Free energy of a mixed-spin Heisenberg cluster of six sites

Quantum spins a, b, d, e, f of size 1/2 and c of size 2 have H = ΣJ S·S′ = −2 (a·b + a·d + b·d + b·f) + a·c + b·c + c·d + c·e + c·f. With ħ and Boltzmann's constant 1, bound F = −T ln Z at T = 2.

Bounds are rounded outwards (lower ones down, upper ones up), and the gaps between them come from the printed numbers.

There are 2⁵ × 5 = 160 states. With X = S(S + 1) = 3/4 and 6, the means mₙ of Hⁿ over them are m₁ = 0, m₂ = ΣJ²XX′/3 = (4×4×(3/4)² + 5×(3/4)×6)/3 = 21/2 and, with five triangles, abc, abd, acd, bcd and bcf, m₃ = (2/3)ΣΠ(JX) − ΣJ³XX′/6 = (2/3)(−4×27/4 − 27/8) − (9/2)/6 = −21. Exact integer traces give the next ones as 2481/8, −24015/16, 471213/32, −6466341/64.

Adding angular momenta, −2 b·(a + f) ≥ −1, c·(a + b + d + e + f) ≥ −7 and −2 d·(a + b) ≥ −1, so H ≥ −9. Likewise −2 (a·b + a·d + b·d) ≤ 3/2, c·(a + b + d + e + f) ≤ 5 and −2 b·f ≤ 3/2, so H ≤ 8.

Z/160 is the mean over the spectrum of φ(x) = exp(−(1/2)x), whose derivatives alternate in sign. A Gauss, Radau or Lobatto rule replaces the spectrum by a few weighted nodes with the same first K moments. It fixes none, one or both of those two ends as nodes, and the others are the roots of an orthogonal polynomial. By Hermite's remainder it overestimates Z if it has a node at −9, and otherwise underestimates it.
K = 2: Radau gives (7/61) φ(−9) + (54/61) φ(7/6) ≈ 10.33 + 0.49, so F ≥ −14.914.
   Radau gives (128/149) φ(−21/16) + (21/149) φ(8) ≈ 1.656 + 0.003, so F ≤ −11.162.
K = 3: Lobatto gives 0.07611 φ(−9) + 0.8565 φ(7/41) + (245/3638) φ(8) ≈ 6.851 + 0.786 + 0.001, so F ≥ −14.217.
   Gauss, from the roots of 2x² + 4x − 21, gives 0.3526 φ((−2 − √46)/2) + 0.6474 φ((−2 + √46)/2) ≈ 3.168 + 0.196, so F ≤ −12.576.
K = 4: Radau, from the roots of 980x² − 566x − 7343, gives 0.038208 φ(−9) + 0.46888 φ(−2.4637) + 0.49291 φ(3.0413) ≈ 3.439 + 1.607 + 0.108, so F ≥ −13.430.
   Radau, from the roots of 3892x² + 14520x − 32025, gives 0.2524 φ(−5.287) + 0.7211 φ(1.556) + 0.02653 φ(8) ≈ 3.549 + 0.331 + 0.0005, so F ≤ −12.862.
K = 5: Lobatto, from the roots of 203396x² + 175326x − 1574007, gives 0.03057 φ(−9) + 0.3736 φ(−3.246) + 0.5838 φ(2.384) + 0.01202 φ(8) ≈ 2.752 + 1.894 + 0.177 + 0.0002, so F ≥ −13.298.
   Gauss, from the roots of x³ + 4.1817x² − 21.172x − 22.908, gives 0.11753 φ(−6.7999) + 0.5202 φ(−0.9454) + 0.3623 φ(3.564) ≈ 3.522 + 0.835 + 0.061, so F ≤ −13.121.
K = 6: Radau, from the roots of x³ + 0.65086x² − 19.133x + 3.5482, gives 0.021213 φ(−9) + 0.19985 φ(−4.7952) + 0.51276 φ(0.1870) + 0.26618 φ(3.957) ≈ 1.910 + 2.198 + 0.467 + 0.037, so F ≥ −13.208.
   Radau, from the roots of x³ + 5.954x² − 14.56x − 37.49, gives 0.08922 φ(−7.249) + 0.4491 φ(−1.717) + 0.4562 φ(3.012) + 0.005446 φ(8) ≈ 3.346 + 1.060 + 0.101 + 0.0001, so F ≤ −13.161.

Twenty traces took <0.01 s. Gaps are relative to −T ln 160 − F, which is 3.04 at the last row's midpoint, and K = 11 is skipped.
K | F ≥ | F ≤ | gap
6 | −13.208 | −13.161 | 1.5%
7 | −13.198 | −13.187 | 0.36%
8 | −13.1921 | −13.1899 | 0.072%
9 | −13.19170 | −13.19136 | 0.011%
10 | −13.191522 | −13.191463 | 0.0019%
12 | −13.1915071 | −13.1915059 | 3.9×10⁻⁵%
For the lower bound at K = 6, the bond-by-bond floor −19/2 gives −13.216.

The susceptibility has χT = tr M²e^(−H/T)/Z, with M = ΣSᶻ. The same rules bound that trace, on the spectrum weighted by M², and it is divided by the opposite bound on Z. The mean of M² over all states is ΣX/3 = 13/4, that of M²H is (2/9)ΣJXX′ = 4, and higher powers of H give 231/8, 151/4, 17625/32, −6359/64. With K = 12:
T | F ≥ | F ≤ | χT ≥ | χT ≤
8 | −41.310 | −41.309 | 2.717 | 2.718
4 | −21.793 | −21.792 | 2.169 | 2.170
2 | −13.192 | −13.191 | 1.320 | 1.321
1 | −10.216 | −10.214 | 0.653 | 0.655
1/2 | −9.40 | −9.38 | 0.30 | 0.36